Choosing moments to bound the energy of the nonatetraenyl radical in the Hubbard model

The molecule is C₉H₁₁, with the SMILES [CH2]C=CC=CC=CC=C. Its nine carbons, numbered in that order, have one π orbital each, and the eight bonds are 1–2–…–9. The Hamiltonian is H = −t Σ hᵢⱼ + U Σ nᵢ↑nᵢ↓, where hᵢⱼ = Σσ (c†ᵢσ cⱼσ + h.c.) hops along a bond. Here t = 1 and U = 2, so energies are in units of t.

E₀ is the lowest energy of this finite lattice model with nine π electrons. Which of nine families of constraints raise a lower bound on it most cheaply?

Bounds are rounded outwards (lower ones down, upper ones up). Unless stated otherwise, gaps and percentages come from the printed numbers.

The Hückel levels are ±1.902, ±1.618, ±1.176, ±0.618 and 0, so nine free electrons leave an open shell, with one in the orbital at 0, at a total of −10.63. With the interaction, the best determinant found gives E₀ ≤ −6.386, and a Lanczos vector of spin 1/2 over 15,876 determinants gives E₀ ≤ −6.971. Their difference, 0.585, serves as the correlation energy.

A ground state chosen with total Sᶻ = ½ makes the matrix ⟨A†B⟩ positive semidefinite for A, B in any list of operators, and has ⟨A†(Σnᵢ − 9)⟩ = ⟨A†(Sᶻ − ½)⟩ = 0, so the least ⟨H⟩ under these conditions is a lower bound. The first list has 1, cᵢσ, nᵢ, nᵢ↑nᵢ↓, cᵢ↑cᵢ↓, the spins Sᵢ and their adjoints. Averaging over particle–hole conjugation and the symmetry (1↔9, 2↔8, 3↔7, 4↔6) leaves 166 unknown moments, and the bound is −10.628, which up to rounding is no better than dropping the interaction. No state has the optimal moments found. They make atom 2 empty, single and double with probabilities p₀ = 0.000, p₁ = 1.000 and p₂ = 0.000, for which Cauchy–Schwarz limits √(⟨h₁₂⟩² + ⟨h₂₃⟩²) to √(8p₁)(√p₀ + √p₂) = 0.00, yet they have √(1.655² + 1.063²) = 1.97.

At atom 2 the equations of motion are
  [c₂↑, H] = −c₁↑ − c₃↑ + 2n₂↓c₂↑,
  [n₂↓c₂↑, H] = 2n₂↓c₂↑ − (n₂↓c₁↑ − S⁻₂c₁↓ + c†₁↓c₂↑c₂↓) − (n₂↓c₃↑ − S⁻₂c₃↓ + c†₃↓c₂↑c₂↓).
They suggest some of these nine candidates, each taken together with adjoints, spin-rotated images and i ↔ j:
- Hubbard operators: nᵢ↓cᵢ↑ on the 9 atoms
- bond hops: c†ᵢσ cⱼσ′ on the 8 bonds
- spin-dressed electrons: Sᶻᵢcⱼ↑ + S⁻ᵢcⱼ↓ on the 8 bonds
- pair-dressed holes: c†ⱼ↓cᵢ↑cᵢ↓ on the 8 bonds
- spin twists: Sᵢ×Sⱼ on the 8 bonds
- assisted hops: Σσ (nᵢ,−σ − ½)c†ᵢσ cⱼσ on the 8 bonds
- distant charge dressings: nᵢcₖ↑ on the 7 pairs i, k two bonds apart
- distant pair dressings: c†ₖ↓cᵢ↑cᵢ↓ on the 7 pairs i, k two bonds apart
- two-site density matrices: ρ ⪰ 0 on the 8 bonds

Each round tries every candidate left. The table gives the share of the remaining gap that it closes, and in brackets the moments that it adds. Of those that close at least 2% and a third of the round's largest share, the best per added moment is kept. A row ends when its family is kept. We stop after six rounds. Figures for sets whose bounds aren't printed use unrounded values.

candidate | round 1 | round 2 | round 3 | round 4 | round 5 | round 6
Hubbard operators | 90% (56) | 83% (44)
bond hops | 90% (208) | 84% (200) | 21% (200) | 13% (182)
spin-dressed electrons | 0% (132) | 44% (120) | 57% (176)
pair-dressed holes | 53% (118) | 25% (110) | 16% (166) | 14% (260) | 16% (252)
spin twists | 0% (64) | 16% (64) | 0% (64) | 3% (60) | 3% (109) | 5% (109)
assisted hops | 48% (181) | 33% (169) | 0% (169) | 1% (169) | 10% (259) | 7% (252)
distant charge dressings | 4% (103) | 8% (103) | 12% (141) | 7% (237) | 10% (224) | 21% (290)
distant pair dressings | 2% (97) | 10% (97) | 11% (139) | 7% (235) | 12% (235) | 32% (282)
two-site density matrices | 42% (12)

round | added | moments | largest block | seconds for the kept set | E₀ ≥ | gap/correlation energy
1 | two-site density matrices | 178 | 10 | 0.2 | −9.092 | 363%
2 | Hubbard operators | 222 | 10 | 0.2 | −7.340 | 63%
3 | spin-dressed electrons | 398 | 18 | 0.4 | −7.131 | 27%
4 | bond hops | 580 | 18 | 0.9 | −7.111 | 24%
5 | pair-dressed holes | 832 | 26 | 1.3 | −7.088 | 20%
6 | distant pair dressings | 1114 | 33 | 2.8 | −7.051 | 14%

The spin-dressed electrons work together with the two-site density matrices: they raise the bound by under 0.001 in round 1, but by 0.943 in round 2. Once the Hubbard operators are in, the gain from bond hops falls from 1.773 to 0.077. Leaving one family out of the final set multiplies its gap by 1.01 (two-site density matrices), 2.4 (Hubbard operators), 2.2 (spin-dressed electrons), 1.35 (bond hops), 1.54 (pair-dressed holes) and 1.46 (distant pair dressings).

Here are some uncertified moments of the optima found, beside the symmetry-averaged trial state's. Some spin correlations are left out.

moment | round 1 | round 2 | round 6 | trial state
⟨n₁↑n₁↓⟩ | 0.084 | 0.104 | 0.127 | 0.134
⟨n₂↑n₂↓⟩ | 0.084 | 0.159 | 0.166 | 0.170
⟨n₃↑n₃↓⟩ | 0.072 | 0.135 | 0.156 | 0.163
⟨n₄↑n₄↓⟩ | 0.066 | 0.145 | 0.165 | 0.174
⟨n₅↑n₅↓⟩ | 0.066 | 0.140 | 0.159 | 0.166
⟨h₁₂⟩ | 1.368 | 1.441 | 1.476 | 1.522
⟨h₂₃⟩ | 1.351 | 1.087 | 1.023 | 0.985
⟨h₃₄⟩ | 1.244 | 1.203 | 1.258 | 1.280
⟨h₄₅⟩ | 1.261 | 1.166 | 1.157 | 1.149
⟨S₁·S₂⟩ | – | – | −0.382 | −0.394
⟨S₂·S₃⟩ | – | – | −0.188 | −0.163
⟨S₃·S₄⟩ | – | – | −0.275 | −0.271
⟨S₄·S₅⟩ | – | – | −0.235 | −0.218

With the multipliers checked in interval arithmetic, the families kept give −7.051 ≤ E₀ ≤ −6.971. For other values of U, here is the bracket with the first list and Hubbard operators, and the share of it that one more family closes.

U | 1 | 4 | 8 | 16
E₀ ≤ | −8.610 | −4.742 | −2.709 | −1.412
E₀ ≥ | −8.744 | −5.402 | −3.350 | −1.817
bond hops | 9% | 16% | 6% | 3%
spin-dressed electrons | 54% | 56% | 55% | 56%
pair-dressed holes | 17% | 9% | 6% | 4%
spin twists | 0% | 0% | 0% | 0%
assisted hops | 0% | 0% | 0% | 0%
distant charge dressings | 18% | 5% | 1% | 0.1%
distant pair dressings | 16% | 3% | 1% | 0.1%
two-site density matrices | <0.1% | 1% | 2% | 1%